CH₄⁹⁺ as a regular pentagon: a lower bound from the local energy, built term by term

An electron moves around these fixed nuclei, with positions (x, y, z) in bohr:
  1: charge 6 at (0.01, 0, 0)
  2: charge 1 at (−0.284, 0.405, 0)
  3: charge 1 at (−0.759, 0.25, 0)
  4: charge 1 at (−0.759, −0.25, 0)
  5: charge 1 at (−0.284, −0.405, 0)
E is the ground-state energy. In atomic units, without the constant repulsion between the nuclei, H = −∇²/2 + V, where V is the sum over the nuclei of −(charge)/(distance from the nucleus). Write Δ for ∇².
A variational calculation with many Gaussians gives E ≈ −24.526 (computed). The task is to prove a lower bound without a basis set.

Terms that are alike share a coefficient, and are written as sums:
  Σ is over all the nuclei
  Σ_A is over nucleus 1
  Σ_B is over nuclei 2 and 5
  Σ_C is over nuclei 3 and 4
  Σ_K is over the pairs (1, 2) and (1, 5), 0.50 apart
  Σ_L is over the pairs (2, 3) and (5, 4), 0.50 apart
  Σ_M is over the pair (3, 4), 0.50 apart
Inside a sum, a is the electron's distance from the first nucleus and b from the second. So |∇a| = 1 and Δa = 2/a, and c = ∇a·∇b is the cosine of the angle between the directions to the two nuclei. Also r² = x² + y² + z².

The local energy of φ = exp(−S) is
  W = Hφ/φ = V + ΔS/2 − |∇S|²/2.
For any state ψ, integration by parts gives ⟨ψ|H − W|ψ⟩ = ∫|∇ψ − ψ∇φ/φ|²/2 ≥ 0, so E ≥ inf W (Barta's inequality). Here S must be finite inside the region. It may have cusps, but no kink across a surface, which would add a delta function to W. W is concave in the coefficients of S, so optimizing them is a convex problem with one constraint for each configuration, and only a few constraints are active. Adding a multiple of f to S changes W at the rate Δf/2 − ∇S·∇f. It can raise the best bound by at most its coefficient times the sum of these rates, weighted by the active constraints' Lagrange multipliers. Limits are for ε → 0⁺. Where W diverges, the constraint is that its leading coefficient is not negative, and the rates are those of that coefficient. The rates use the printed coefficients. Multipliers and optimized values are only computed. The multipliers add up to 1, apart from those where W diverges, and negligible ones are left out. “Proved” means that W ≥ the bound was verified for all configurations by interval arithmetic on boxes, with 1/r as a coordinate far away, and with each pole bounded through its coefficient. Proved bounds are rounded down, and the gaps and their percentages come from the bounds and E as printed.

Start with S = α Σ_A(a) + β Σ_B(a) + γ Σ_C(a), a product of orbitals on all the nuclei. W's poles at the nuclei must not be negative, so α ≥ 6, β ≥ 1 and γ ≥ 1. But far away all the ∇a are parallel, so |∇S|² tends to at least 100, and the best bound is only −50. S needs each cusp only near its own nucleus.

Each new term comes from a scan of simple ones, with additive constants sized from the variational calculation. Every candidate in turn is added, with all the coefficients roughly optimized, and one is picked by how close its bound comes to the computed E, with a penalty for a long formula. The other candidates shown are sampled afterwards, favouring those that gain, but leaving out any that beat it or nearly tie. Pairs of the candidates shown are tried too, though some may be skipped. A pair is kept only if it looks clearly better than those tried that include the term picked and have no tiny coefficient. The search also tries dropping a term that it added earlier, or changing any additive constant in it. These tries are reported only when they are adopted.

Round 1. About 270 candidates are tried for a term δf, including these:
  f = ln(0.1 + r²), Δf = 6/(0.1 + r²) − 4r²/(0.1 + r²)².
  f = ln(30 Σ_A(exp(−3a)) + Σ_B(exp(−3a)) + Σ_C(exp(−3a))).
  f = ln(Σ_A(exp(−6a)) + 0.5 Σ_B(exp(−6a)) + Σ_C(exp(−6a))).
  f = Σ_K(1/(a² + b²)), Δf = Σ_K(−12/(a² + b²)² + 8a²/(a² + b²)³ + 8b²/(a² + b²)³ + 16abc/(a² + b²)³).
  f = Σ_B(√(0.1 + a²)), Δf = Σ_B(3/√(0.1 + a²) − a²/((0.1 + a²)√(0.1 + a²))).
With all the coefficients optimized again:
  f | best δ | bound
  ln(0.1 + r²) | no gain (meaning under about 1% of what is left to gain)
  ln(30 Σ_A(exp(−3a)) + Σ_B(exp(−3a)) + Σ_C(exp(−3a))) | −2.6 | −24.86
  ln(Σ_A(exp(−6a)) + 0.5 Σ_B(exp(−6a)) + Σ_C(exp(−6a))) | −0.22 | −25.14
  Σ_K(1/(a² + b²)) | no gain
  Σ_B(√(0.1 + a²)) | −4.6 | −27.87
Keep ln(30 Σ_A(exp(−3a)) + Σ_B(exp(−3a)) + Σ_C(exp(−3a))), so that S = α Σ_A(a) + β Σ_B(a) + γ Σ_C(a) + δ ln(30 Σ_A(exp(−3a)) + Σ_B(exp(−3a)) + Σ_C(exp(−3a))).
With δ = −2.6, γ = 0.05, β = 0.04 and α = −1.56, E ≥ −24.88 is proved, which leaves a gap of 0.35 to the computed E.
At the optimum, the active constraints are:
  (1) (−0.18, 0.13, 0.15), 0.27 from nucleus 1: multiplier 0.59
  (2) (0.12, 0, 0), 0.11 from nucleus 1: multiplier 0.41

Round 2. About 270 candidates are tried for a term ηf, including these:
  f = Σ_M(1/(a² + b²)), Δf = Σ_M(−12/(a² + b²)² + 8a²/(a² + b²)³ + 8b²/(a² + b²)³ + 16abc/(a² + b²)³).
  f = x²/(0.01 + r²), Δf = 2/(0.01 + r²) − 14x²/(0.01 + r²)² + 8r²x²/(0.01 + r²)³.
  f = Σ_K(a/(a + b)), Δf = Σ_K(2/(a(a + b)) − 2(2 + c)/(a + b)² − 2a/(b(a + b)²) + 4a(1 + c)/(a + b)³).
  f = Σ_K(a/(0.5 + b)), Δf = Σ_K(2/(a(0.5 + b)) − 2a/(b(0.5 + b)²) − 2c/(0.5 + b)² + 2a/(0.5 + b)³).
With all the coefficients optimized again:
  f | rates at (1), (2) | weighted sum | best η | bound
  Σ_M(1/(a² + b²)) | −5.5, 8.5 | 0.24 | no gain
  x²/(0.01 + r²) | −6.1, −97 | −43 | −0.0015 | −24.82
  Σ_K(a/(a + b)) | −7.6, 3.1 | −3.2 | −0.037 | −24.78
  Σ_K(a/(0.5 + b)) | −5.2, 4.6 | −1.2 | −0.19 | −24.69
Keep Σ_K(a/(0.5 + b)), so that S = α Σ_A(a) + β Σ_B(a) + γ Σ_C(a) + δ ln(30 Σ_A(exp(−3a)) + Σ_B(exp(−3a)) + Σ_C(exp(−3a))) + η Σ_K(a/(0.5 + b)).
With η = −0.19, δ = −2.25, γ = 0.05, β = 0.028 and α = −0.209, E ≥ −24.693 is proved, which leaves a gap of 0.17.
At the optimum, the active constraints are:
  (1) (−0.008, 0.153, 0), 0.15 from nucleus 1: multiplier 0.37
  (2) (−0.18, 0, 0.22), 0.29 from nucleus 1: multiplier 0.33
  (3) (0.097, 0.002, 0.001), 0.087 from nucleus 1: multiplier 0.2
  (4) (−0.31, 0.67, 0), 0.27 from nucleus 2: multiplier 0.1

Round 3. About 270 candidates are tried for a term ζf, including these:
  f = Σ_M(1/(a² + b²)).
  f = x²/(0.01 + r²).
  f = x/(0.05 + r²), Δf = 8r²x/(0.05 + r²)³ − 10x/(0.05 + r²)².
  f = x/√(0.01 + r²), Δf = 3r²x/((0.01 + r²)²√(0.01 + r²)) − 5x/((0.01 + r²)√(0.01 + r²)).
  f = Σ_A(1/(0.1 + a²)), Δf = Σ_A(8a²/(0.1 + a²)³ − 6/(0.1 + a²)²).
  f = Σ_B(1/(0.01 + a²)), Δf = Σ_B(8a²/(0.01 + a²)³ − 6/(0.01 + a²)²).
  f = x²/(0.1 + r²), Δf = 2/(0.1 + r²) − 14x²/(0.1 + r²)² + 8r²x²/(0.1 + r²)³.
With all the coefficients optimized again:
  f | rates at (1), (2), (3), (4) | weighted sum | best ζ | bound
  Σ_M(1/(a² + b²)) | 2.2, −3.9, 9.1, 6.8 | 2.0 | 0.0055 | −24.682
  x²/(0.01 + r²) | 30, −3.3, −110, 1.5 | −12 | no gain
  x/(0.05 + r²) | 7.8, 19, −190, −3.7 | −29 | −0.0024 | −24.651
  x/√(0.01 + r²) | 2.7, 8.4, −87, −0.079 | −14 | −0.0041 | −24.648
  Σ_A(1/(0.1 + a²)) | −27, 64, −140, 23 | −15 | −0.00097 | −24.680
  Σ_B(1/(0.01 + a²)) | −63, 79, 110, 590 | 84 | 0.00024 | −24.677
  x²/(0.1 + r²) | 8.0, −3.3, −6.3, 0.97 | 0.71 | no gain
Keep x/√(0.01 + r²), so that S = α Σ_A(a) + β Σ_B(a) + γ Σ_C(a) + δ ln(30 Σ_A(exp(−3a)) + Σ_B(exp(−3a)) + Σ_C(exp(−3a))) + η Σ_K(a/(0.5 + b)) + ζx/√(0.01 + r²).
With ζ = −0.004, η = −0.14, δ = −2.2, γ = 0.054, β = 0.05 and α = −0.177, E ≥ −24.652 is proved, which leaves a gap of 0.13.
At the optimum, the active constraints are:
  (1) (0.004, 0.061, 0.131), 0.14 from nucleus 1: multiplier 0.84
  (2) (−0.29, 0.6, 0), 0.20 from nucleus 2: multiplier 0.13
  (3) (−0.17, 0, 0.22), 0.28 from nucleus 1: multiplier 0.03

Round 4. About 260 candidates are tried for a term κf, including these:
  f = ln(Σ_A(exp(−12a)) + 30 Σ_B(exp(−12a)) + Σ_C(exp(−12a))).
  f = ln(Σ(1/(1 + a))), for which, with m for the sum, ∇m = Σ((−1/(1 + a)²)∇a), Δm = Σ(2/(1 + a)³ − 2/(a(1 + a)²)) and Δf = Δm/m − |∇m|²/m².
  f = Σ_K((a − b)²/(a + b)²), Δf = Σ_K(4(a − b)/(a(a + b)²) − 4(a − b)/(b(a + b)²) + 4(1 − c)/(a + b)² − 4(a − b)²/(a(a + b)³) − 4(a − b)²/(b(a + b)³) + 12(1 + c)(a − b)²/(a + b)⁴).
  f = Σ_L(a/(0.5 + b)), Δf = Σ_L(2/(a(0.5 + b)) − 2a/(b(0.5 + b)²) − 2c/(0.5 + b)² + 2a/(0.5 + b)³).
  f = Σ_B(a²/(0.5 + a)), Δf = Σ_B(6/(0.5 + a) − 6a/(0.5 + a)² + 2a²/(0.5 + a)³).
  f = Σ_B(√(0.05 + a²)), Δf = Σ_B(3/√(0.05 + a²) − a²/((0.05 + a²)√(0.05 + a²))).
  f = Σ_K(1/(a² + b²)).
With all the coefficients optimized again:
  f | rates at (1), (2), (3) | weighted sum | best κ | bound
  ln(Σ_A(exp(−12a)) + 30 Σ_B(exp(−12a)) + Σ_C(exp(−12a))) | 26, 10, 49 | 25 | 0.00057 | −24.638
  ln(Σ(1/(1 + a))) | 0.0019, 1.7, −0.0069 | 0.22 | 0.20 | −24.628
  Σ_K((a − b)²/(a + b)²) | 14, 4.5, 12 | 13 | 0.0011 | −24.640
  Σ_L(a/(0.5 + b)) | 0.13, −3.0, −1.1 | −0.31 | −0.091 | −24.631
  Σ_B(a²/(0.5 + a)) | 1.0, −4.0, 1.6 | 0.37 | 0.17 | −24.615
  Σ_B(√(0.05 + a²)) | 0.99, −4.4, 1.6 | 0.31 | 0.17 | −24.617
  Σ_K(1/(a² + b²)) | 28, 54, 71 | 33 | 0.00021 | −24.644
Keep Σ_B(a²/(0.5 + a)), so that S = α Σ_A(a) + β Σ_B(a) + γ Σ_C(a) + δ ln(30 Σ_A(exp(−3a)) + Σ_B(exp(−3a)) + Σ_C(exp(−3a))) + η Σ_K(a/(0.5 + b)) + ζx/√(0.01 + r²) + κ Σ_B(a²/(0.5 + a)).
With κ = 0.17, ζ = −0.004, η = −0.146, δ = −2.26, γ = 0.039, β = −0.054 and α = −0.347, E ≥ −24.62 is proved, which leaves a gap of 0.094.
At the optimum, the active constraints are:
  (1) (0.15, 0, 0), 0.14 from nucleus 1: multiplier 0.337
  (2) (−0.24, 0, 0.33), 0.41 from nucleus 1: multiplier 0.25
  (3) (−0.11, 0.19, 0), 0.22 from nucleus 1: multiplier 0.25
  (4) (−0.07, 0, 0), 0.080 from nucleus 1: multiplier 0.11
  (5) (−0.29, 0.65, 0), 0.25 from nucleus 2: multiplier 0.05
  (6) (0.022, 0, 0), 0.012 from nucleus 1: multiplier 0.003

Round 5. About 260 candidates are tried for a term νf, including these:
  f = ln(Σ_A(exp(−12a)) + Σ_B(exp(−12a)) + 5 Σ_C(exp(−12a))).
  f = Σ_M(ab/(0.05 + a + b)), Δf = Σ_M(2a/(b(0.05 + a + b)) + 2b/(a(0.05 + a + b)) + 2c/(0.05 + a + b) − 2a(2 + c)/(0.05 + a + b)² − 2b(2 + c)/(0.05 + a + b)² + 4ab(1 + c)/(0.05 + a + b)³).
  f = x/(0.05 + r²).
  f = ln(Σ_A(exp(−8a)) + 0.2 Σ_B(exp(−8a)) + Σ_C(exp(−8a))).
  f = Σ_B(ln(0.1 + a²)), Δf = Σ_B(6/(0.1 + a²) − 4a²/(0.1 + a²)²).
  f = ln(Σ_A(exp(−12a)) + 0.5 Σ_B(exp(−12a)) + Σ_C(exp(−12a))).
With all the coefficients optimized again:
  f | rates at (1), (2), (3), (4), (5), (6) | weighted sum | best ν | bound
  ln(Σ_A(exp(−12a)) + Σ_B(exp(−12a)) + 5 Σ_C(exp(−12a))) | −8.8, 57, 36, −76, 26, −920 | 10 | 0.0017 | −24.608
  Σ_M(ab/(0.05 + a + b)) | −2.6, 0.64, 1.5, 3.3, −0.90, −2.4 | −0.030 | −0.43 | −24.611
  x/(0.05 + r²) | −140, −0.20, 34, 190, −3.7, −160 | −18 | −0.0020 | −24.599
  ln(Σ_A(exp(−8a)) + 0.2 Σ_B(exp(−8a)) + Σ_C(exp(−8a))) | −5.7, 31, 14, −51, 21, −610 | 2.9 | 0.0097 | −24.602
  Σ_B(ln(0.1 + a²)) | −18.0, −7.92, 22.2, 26.3, −14.0, −12.6 | −0.34 | −0.020 | −24.613
  ln(Σ_A(exp(−12a)) + 0.5 Σ_B(exp(−12a)) + Σ_C(exp(−12a))) | −9.2, 54, 36, −79, 25, −920 | 9.2 | 0.0015 | −24.607
Keep x/(0.05 + r²), so that S = α Σ_A(a) + β Σ_B(a) + γ Σ_C(a) + δ ln(30 Σ_A(exp(−3a)) + Σ_B(exp(−3a)) + Σ_C(exp(−3a))) + η Σ_K(a/(0.5 + b)) + ζx/√(0.01 + r²) + κ Σ_B(a²/(0.5 + a)) + νx/(0.05 + r²).
With ν = −0.002, κ = 0.16, ζ = −0.002, η = −0.11, δ = −2.25, γ = 0.044, β = −0.035 and α = −0.389, E ≥ −24.603 is proved, which leaves a gap of 0.077.

So far, S = −0.389 Σ_A(a) − 0.035 Σ_B(a) + 0.044 Σ_C(a) − 2.25 ln(30 Σ_A(exp(−3a)) + Σ_B(exp(−3a)) + Σ_C(exp(−3a))) − 0.11 Σ_K(a/(0.5 + b)) − 0.002x/√(0.01 + r²) + 0.16 Σ_B(a²/(0.5 + a)) − 0.002x/(0.05 + r²)
gives E ≥ −24.603. The gap is 0.31% of the binding energy, −E.

The search went further. Those steps are left out, as each gained little or was not proved, but they did lead to a better bound. The best one proved is E ≥ −24.591, which leaves a gap of 0.065, and comes from
  S = −0.93 Σ_A(a) − 0.0584 Σ_B(a) + 0.039 Σ_C(a) − 2.47 ln(30 Σ_A(exp(−3a)) + Σ_B(exp(−3a)) + Σ_C(exp(−3a))) − 0.113 Σ_K(a/(0.5 + b)) − 0.0013x/√(0.01 + r²) + 0.187 Σ_B(a²/(0.5 + a)) − 0.002x/(0.05 + r²) + 0.017 ln(Σ_A(exp(−6a)) + 0.2 Σ_B(exp(−6a)) + Σ_C(exp(−6a))).